Building a superpotential for the Hulthén potential, one function at a time

In the continuum in three dimensions, H = −½∇² + V(r) in atomic units, with V(r) = −0.1/(e^(0.1r) − 1). Bound the lowest level E with ℓ = 1 and with ℓ = 2 by factorizing H. Errors are relative to the binding energy.

Bounds are rounded outwards (lower ones down, upper ones up). Errors come from the printed numbers, unless stated otherwise; those marked "under" are worst cases, rounded up.

For ℓ = 1 and any φ(r), let A = d/dr − 2/r + φ. On reduced radial functions H = ½A†A + L, where L = V + ½(φ′ + 4φ/r − φ²), so E ≥ inf L (Barta), as A†A ≥ 0. If the solution of Au = 0 has a finite norm and energy, it gives the upper bound ⟨L⟩. Maximizing inf L is a convex problem. Of 27 candidate terms, each step adds the one that does best and can be rounded and proved in interval arithmetic, with near ties going to the shorter formula. A few of the others, picked by rank, are compared with it, using unrounded and uncertified optima. The tables give each step's bounds, L at a few radii, and the time to round and prove the lower bound. Errors are measured from the middle of the node count's interval.

1. Alone, 1/(20 + r) leaves an error of 12%. Using e^(−0.05r) instead would make it 1.2 times as large, and using 1/√r instead would make it 3.9 times as large. With φ = 12/(20 + r), L = −0.1/(e^(0.1r) − 1) + 24/(r(20 + r)) − 78/(20 + r)² ≥ −0.0888, tightest at r ≈ 4.0. Here u = r² (20 + r)⁻¹².
2. Adding r/√(100 + r²) removes 97% of the error. That gain would be 99.7% as large with r e^(−0.05r), 91% with a constant and under 1% with 1/r. With φ = 10.1/(20 + r) + 0.194r/√(100 + r²), L = −0.1/(e^(0.1r) − 1) + 0.485/√(100 + r²) + 20.2/(r(20 + r)) − 0.018818r²/(100 + r²) − 1.9594r/((20 + r)√(100 + r²)) − 56.055/(20 + r)² − 0.097r²/(100 + r²)^(3/2) ≥ −0.07945, tightest at r ≈ 2.4 and 5.9. Here u = r² (20 + r)^(−10.1) exp(−0.194√(100 + r²)).
3. Adding a constant removes 83% of the error. That gain would be 55% as large with r e^(−0.01r²), 19% with r e^(−0.5r) and under 1% with 1/r. With φ = 3.13/(20 + r) + 0.0466r/√(100 + r²) + 0.3457, φ′ = −3.13/(20 + r)² + 4.66/(100 + r²)^(3/2) and L ≥ −0.079226, tightest at r ≈ 2.8 and 7.5.
4. Adding e^(−0.1r) removes 93% of the error. That gain would be 92% as large with r e^(−0.05r). With φ = 5.75/(20 + r) − 0.0154r/√(100 + r²) + 0.35489 − 0.142388e^(−0.1r), φ′ = −5.75/(20 + r)² − 1.54/(100 + r²)^(3/2) + 0.0142388e^(−0.1r) and L ≥ −0.0791827, tightest at r ≈ 3.3 and 7.7.
5. Adding r/√(400 + r²) removes 95% of the error. That gain would be 99.5% as large with r e^(−0.0025r²). With φ = 3.5/(20 + r) − 0.0049r/√(100 + r²) + 0.40963 − 0.0846074e^(−0.1r) − 0.0184172r/√(400 + r²), φ′ = −3.5/(20 + r)² − 0.49/(100 + r²)^(3/2) + 0.00846074e^(−0.1r) − 7.36688/(400 + r²)^(3/2) and L ≥ −0.07917959, tightest at r ≈ 2.0, 4.9 and 9.5.

A validated node count gives −0.0791794392 < E < −0.0791794390.
step | lower | error | upper | error | L(1) | L(2.8) | L(4.8) | L(7.4) | L(10) | time
1 | −0.0888 | 12% | −0.0780 | 1.5% | 0.0152 | −0.0836 | −0.0875 | −0.0768 | −0.0649 | 20 ms
2 | −0.07945 | 0.34% | −0.0791719 | 0.0095% | −0.07734 | −0.07940 | −0.07939 | −0.07925 | −0.07787 | 90 ms
3 | −0.079226 | 0.059% | −0.079179398 | 0.000052% | −0.07801 | −0.079225 | −0.079193 | −0.079225 | −0.079153 | 0.2 s
4 | −0.0791827 | 0.0041% | −0.0791794342 | 6.2×10⁻⁶% | −0.0791768 | −0.0791823 | −0.0791814 | −0.0791824 | −0.0791706 | 0.3 s
5 | −0.07917959 | 0.00019% | −0.07917943910 | under 2×10⁻⁷% | −0.07917495 | −0.07917944 | −0.07917958 | −0.07917950 | −0.07917957 | 0.4 s

Refitting without one term multiplies the final unrounded error by 1800 (1/(20 + r)), 26 (r/√(100 + r²)), 180 (a constant), 300 (e^(−0.1r)) and 22 (r/√(400 + r²)). At step 5 the dual optimum (uncertified), the lowest-energy distribution that these terms can't rule out, puts probabilities 0.193, 0.657 and 0.150 at r ≈ 1.99, 4.94 and 9.84. Its ⟨r⟩ ≈ 5.11 and ⟨V⟩ ≈ −0.199 compare with the true 5.10 and −0.200.

For ℓ = 2, L = V + ½(φ′ + 6φ/r − φ²).

1. Alone, 1/(50 + r) leaves an error of 9.8%. Using e^(−0.02r) instead would make it 1.4 times as large, and using 1/√r instead would make it 6.0 times as large. With φ = 18.5/(50 + r), L = −0.1/(e^(0.1r) − 1) + 55.5/(r(50 + r)) − 180.375/(50 + r)² ≥ −0.0159, tightest at r ≈ 9.4. Here u = r³ (50 + r)^(−37/2).
2. Adding e^(−0.05r) removes 99% of the error. That gain would be 99% as large with r/√(400 + r²). With φ = 23.16/(50 + r) − 0.12889e^(−0.05r), L = −0.1/(e^(0.1r) − 1) − 0.38667e^(−0.05r)/r + 0.00322225e^(−0.05r) − 0.00830631605e^(−0.1r) + 69.48/(r(50 + r)) + 2.9850924e^(−0.05r)/(50 + r) − 279.7728/(50 + r)² ≥ −0.014495, tightest at r ≈ 7.4 and 16. Here u = r³ (50 + r)^(−23.16) exp(−2.5778e^(−0.05r)).
3. Adding r/√(400 + r²) removes 49% of the error. That gain would be 81% as large with r e^(−0.2r). With φ = 25.2/(50 + r) − 0.17066e^(−0.05r) − 0.01945r/√(400 + r²), φ′ = −25.2/(50 + r)² + 0.008533e^(−0.05r) − 7.78/(400 + r²)^(3/2) and L ≥ −0.0144897, tightest at r ≈ 7.9 and 17.

A validated node count gives −0.0144842270 < E < −0.0144842268.
step | lower | error | upper | error | L(3) | L(7.1) | L(11) | L(16) | L(30) | time
1 | −0.0159 | 9.8% | −0.014416 | 0.47% | −0.0010 | −0.0151 | −0.0157 | −0.0141 | −0.0103 | 40 ms
2 | −0.014495 | 0.074% | −0.014484181 | 0.00032% | −0.014287 | −0.014494 | −0.014490 | −0.014494 | −0.014249 | 80 ms
3 | −0.0144897 | 0.038% | u ∉ L² | – | −0.0144548 | −0.0144891 | −0.0144875 | −0.0144895 | −0.014258 | 0.2 s

At step 2 the dual optimum (uncertified), the lowest-energy distribution that these terms can't rule out, puts probabilities 0.508 and 0.492 at r ≈ 7.11 and 16.6. Its ⟨r⟩ ≈ 11.8 and ⟨V⟩ ≈ −0.0606 compare with the true 11.7 and −0.0607.

These factorizations alone put the excitation energy between 0.0646897 and 0.0646955.